28 + 2 + 2 unequal charges on the sphere S⁴ with the Riesz repulsion 1/r²

32 classical particles lie on the unit sphere in ℝ⁵: 28 of kind A with charge q = 1, 2 of kind B with charge q = 2 and 2 of kind C with charge q = 4. A pair at chord distance r has the energy qq′ times 1/r². Enclose the lowest total energy E₀.

Bounds are rounded outwards (lower ones down, upper ones up) after allowing for numerical error, which can move even a round value. Unless stated otherwise, gaps come from the printed bounds, and shares of the gap are rounded so that they add up.

With t = x·y = 1 − r²/2, two unit charges have f(t) = 1/(2 − 2t). The zonal polynomials of S⁴ are P₁ = t, P₂ = (5t² − 1)/4, P₃ = (7t³ − 3t)/4, P₄ = (21t⁴ − 14t² + 1)/8, … By the addition theorem, Σ_ij z_i z_j P_k(t_ij) ≥ 0 for any weights z.

First take z = q. Then any h = Σ c_k P_k ≤ f with c₁, c₂, … ≥ 0 gives E₀ ≥ [1600c₀ − 68h(1)]/2, as Σq = 40 and Σq² = 68. That is the Delsarte–Yudin problem for M = 400/17 ≈ 23.529 equal particles. If their low multipoles vanished, a particle's partners would have Σ t^j = M⟨t^j⟩ − 1, with the uniform average ⟨t^j⟩, that is −1, 3.7059, −1, 1.0168, −1, … The best h of degree m touches f at the nodes t of their Gauss or Radau rule, with weights w, and proves 34 Σ w f. The table uses the unrounded t and w.
m | t (w) | f(t) | lower bound
1 | −0.044 (22.53) | 0.4788 | 366.7
2 | −1 (3.4), 0.126 (19.13) | 0.2500, 0.5719 | 400.8
3 | −0.523 (9.35), 0.295 (13.18) | 0.3283, 0.7092 | 422.2
4 | −1 (0.49), −0.452 (9.73), 0.316 (12.31) | 0.2500, 0.3443, 0.7307 | 423.94

A single h touches f at the same t for all pairs, whatever their charges. Instead give pairs of the kinds a and b their own h_ab = c_ab + Σ G_k[a, b] P_k ≤ f. If the matrices G_k are positive semidefinite, each multipole term T_k = ½ Σ_ij q_i q_j G_k[a_i, a_j] P_k(t_ij) is nonnegative, and E is a constant plus Σ_pairs qq′(f − h_ab) + Σ T_k. A certificate of degree 3, checked in interval arithmetic, is
h_AA = 0.623 + 0.761 P₁ + 0.586 P₂ + 0.345 P₃
h_AB = 0.6174 + 0.715 P₁ + 0.518 P₂ + 0.262 P₃
h_AC = 0.6025 + 0.644 P₁ + 0.419 P₂ + 0.169 P₃
h_BB = 0.6089 + 0.674 P₁ + 0.459 P₂ + 0.2 P₃
h_BC = 0.5923 + 0.606 P₁ + 0.371 P₂ + 0.128 P₃
h_CC = 0.5734 + 0.546 P₁ + 0.301 P₂ + 0.083 P₃
The G_k pass an exact positivity test, with determinants 1.1×10⁻⁶, 6.9×10⁻⁷, 3.6×10⁻⁸. The constant is qq′c_ab for each pair, less ½q² Σ_k G_k[a, a] for each particle:
E₀ ≥ 378 × 0.623 + 112 × 0.6174 + 224 × 0.6025 + 4 × 0.6089 + 32 × 0.5923 + 16 × 0.5734 − 14 × 1.692 − 4 × 1.333 − 16 × 0.93 = 426.2664.

Semidefinite programs give the best certificates. The middle columns are the dual optimum's nearest shell with at least 0.05 partners, as t (partners), and are uncertified.
degree | A around A | A around B | A around C | B around B | B around C | C around C | lower bound | seconds
1 | −0.01 (27) | −0.035 (28) | −0.087 (28) | −0.062 (1) | −0.115 (2) | −0.17 (1) | 367.3 | 0.1
2 | 0.181 (22.88) | 0.138 (23.1) | 0.054 (23.57) | 0.094 (0.81) | 0.005 (2) | −0.093 (1) | 402.3 | 0.2
3 | 0.392 (14.1) | 0.312 (16.52) | 0.158 (21.7) | 0.227 (1) | 0.068 (1.12) | −0.747 (1) | 426.42 | 0.2
4 | 0.445 (11.7) | 0.331 (17.03) | 0.193 (19.48) | 0.217 (0.78) | 0.084 (0.44) | −0.084 (1) | 430.74 | 0.2
6 | 0.455 (11.52) | 0.347 (14.18) | 0.234 (15) | 0.226 (0.06) | 0.099 (2) | −0.029 (1) | 431.965 | 0.2
10 | 0.454 (11.53) | 0.346 (14.26) | 0.235 (14.94) | −0.544 (1) | 0.1 (2) | −0.03 (1) | 431.965 | 0.4
18 | 0.454 (11.53) | 0.346 (14.26) | 0.235 (14.94) | −0.544 (1) | 0.1 (2) | −0.03 (1) | 431.965 | 0.8

The best of 800 numerical descents has its nearest pairs in these ranges (up to four in a row).
pairs | t (partners) | energy of all such pairs
A around A | 0.55 to 0.38 (11), 0.19 to 0.13 (0.86), 0.05 (0.57), −0.03 to −0.61 (13.21) | 232.743
A around B | 0.38 to 0.29 (13), −0.32 to −0.37 (5), −0.43 (4), −0.53 (2) | 59.073
A around C | 0.29 to 0.23 (13), −0.23 to −0.26 (3), −0.39 to −0.45 (6), −0.54 to −0.63 (5) | 111.954
B around B | 0.23 (1) | 2.592
B around C | 0.13 (2) | 18.328
C around C | 0.02 (1) | 8.170
So 431.965 ≤ E₀ ≤ 432.860. Relative to the correlation energy (the 141.6 saved over random positions), the gap is 6.3% with a single h of degree 4, and with matrices 46% at degree 1, 22% at 2, 4.5% at 3, 1.5% at 4, 0.63% at 6, 0.63% at 10 and 0.63% at 18.

From unrounded values, the last gap comes from f − h on AA pairs (37%), f − h on AC pairs (20%), T₅ (20%), T₃ (8%) and other terms, each no larger (15% in all). In the degree-18 certificate, the top eigenvectors of G₁, G₂, …, times the charges, weight a C 3.21, 2.43, 1.44, 0.19, −1.11 times as much as an A, against the charge ratio 4.